Stretching zero-point energy of the methylperoxy radical

Consider the 5 bonds of the methylperoxy radical (SMILES CO[O]), leaving out all other motion: 1 is C–O (1.438 Å, a = 2.17 Å⁻¹); 2 is O–O (1.309 Å, a = 2.26 Å⁻¹); 3 and 4 are C–H (1.100 Å, a = 1.94 Å⁻¹); 5 is C–H (1.098 Å, a = 1.92 Å⁻¹). With Δrᵢ a bond's extension and aᵢ its Morse parameter, let xᵢ = aᵢΔrᵢ ∈ ℝ, pᵢ = −i∂/∂xᵢ and yᵢ = 1 − exp(−xᵢ). Wilson's kinetic matrix and B3LYP/def2-SVP force constants, rounded and without couplings under 0.4%, give symmetric matrices g and f. In cm⁻¹, H = p·gp + y·fy, with

p·gp = 11.6p₁² + 10.8p₂² + 68.2(p₃² + p₄²) + 66.8p₅² − 3.8p₁p₂ − 4(p₁p₃ + p₁p₄) − 3.2p₁p₅ − 3.7(p₃p₄ + p₃p₅ + p₄p₅),
y·fy = 23900y₁² + 35800y₂² + 35700(y₃² + y₄²) + 37200y₅² + 6200y₁y₂ + 1800(y₁y₃ + y₁y₄) + 1100y₁y₅.

Bound its lowest eigenvalue E. All claims are about this model, not about experiment.

Bounds, including any figure marked "at least", are rounded outwards (lower ones down, upper ones up); within lower bounds, ε and d·η/2 are rounded up, and the bonds' energies down. The percentages below come from the printed numbers.

Uncoupled, each bond would be a Morse oscillator with energy √(gᵢᵢfᵢᵢ) − gᵢᵢ/4, in all 523.636 + 619.104 + 2·1543.315 + 1559.676 = 5789.046. Since |2gᵢⱼpᵢpⱼ| ≤ ε(gᵢᵢpᵢ² + gⱼⱼpⱼ²) for ε = |gᵢⱼ|/√(gᵢᵢgⱼⱼ), and likewise for f, paying for the cross terms leaves the shares (0.628, 0.83, 0.872, 0.872, 0.886) of the gᵢᵢ and (0.813, 0.894, 0.969, 0.969, 0.981) of the fᵢᵢ. So E ≥ 374.4 + 533.38 + 2·1419.45 + 1454.84 = 5201.52, and with one quantum in bond 1 the next level is at least 5939.41.

Completing a square with any vector field F(x) gives p·gp ≥ div F − F·g⁻¹F. Take F = N(y − η) for a matrix N with diagonal d, so that div F = Σdᵢ(1 − yᵢ), and put η = f⁻¹d/2. What remains is a quadratic form, and

E ≥ tr N − d·η/2 whenever f − Nᵀg⁻¹N ⪰ 0.

For N = diag(446.4, 586.3, 1487.8, 1487.8, 1506.4) that matrix has the pivots 5950, 2830, 2730, 2040, 9.37, and E ≥ 5514.7 − 49.60. The choice N = √(gf) makes the matrix vanish. Its trace is half the sum of the harmonic frequencies 1027.8, 1239.5, 3039.8, 3162.8, 3186.5, which before their rounding is at least 5828.182. It has d = (516.55, 616.80, 1559.53, 1559.53, 1575.77) and η = (0.00766, 0.00795, 0.0216, 0.0216, 0.0211), whose unrounded values give d·η/2 ≤ 54.791.

From above, take the product of exp(−bᵢ(1 − mᵢ)xᵢ + bᵢyᵢ), with b = (45.39, 57.57, 22.88, 22.88, 23.6) and means ⟨y⟩ = m = (0.00786, 0.008, 0.0217, 0.0217, 0.0211). Its energy is 2867.75 (kinetic) + 2867.60 (variances) + 55.14 (m·fm). Ritz's method multiplies it by polynomials in y. Each distance below is to the best opposite bound, 5773.4533 or 5773.4623, relative to the anharmonic correction 54.791.

method | bound | distance | time
N diagonal | ≥ 5465.10 | 563% | 30 ms
N on bonds that meet (19 entries) | ≥ 5771.5 | 3.6% | 30 ms
N full (25 entries) | ≥ 5773.391 | 0.13% | 10 ms
degree 0 (1 function) | ≤ 5790.5 | 31% | 40 ms
degree 2 (21 functions) | ≤ 5773.84 | 0.71% | 30 ms
degree 4 (126 functions) | ≤ 5773.471 | 0.032% | 40 ms
degree 6 (462 functions) | ≤ 5773.4623 | 0.016% | 50 ms

Temple's inequality, with the variance 1.478 at degree 6 and the next level's bound 5939.41, gives E ≥ 5773.4533. That beats the full N. So 5773.4533 ≤ E ≤ 5773.4623 for the methylperoxy radical, and the uncoupled value is too high by at least 15.

Forcing some entries of N to zero, and maximizing its trace again, shows what the 5 kinds of pair with the largest |NᵢⱼNⱼᵢ| are worth; the loss is the fall in the lower bound. Couplings are relative to the geometric mean of the diagonal, and the correlation of the y's is the Ritz state's.

pairs | bonds | in g | in f | correlation | loss
(3,5) (4,5) | C–H, C–H | −0.027 | 0 | −0.013 | 60
(3,4) | C–H, C–H | −0.027 | 0 | −0.013 | 42
(1,2) | C–O, O–O | −0.170 | 0.106 | −0.137 | 36
(1,3) (1,4) | C–O, C–H | −0.071 | 0.031 | −0.045 | 48
(1,5) | C–O, C–H | −0.057 | 0.018 | −0.034 | 30

For other masses, recalculate the full N, and the Ritz value at degree 6 with b and m adapted to the new g. A deuteron on bond 3 makes g₃₃ = 36.75 and 5364.888 ≤ E ≤ 5364.965. A deuteron on bond 5 makes g₅₅ = 35.99 and 5360.764 ≤ E ≤ 5360.839. In this model deuterium therefore prefers bond 5 (C–H), by at least 4.0 cm⁻¹.

Gaps and ratios use the printed bounds unless stated. Intermediate decimals and uncertified values are each rounded from full precision. The final lower bound is from Temple's inequality.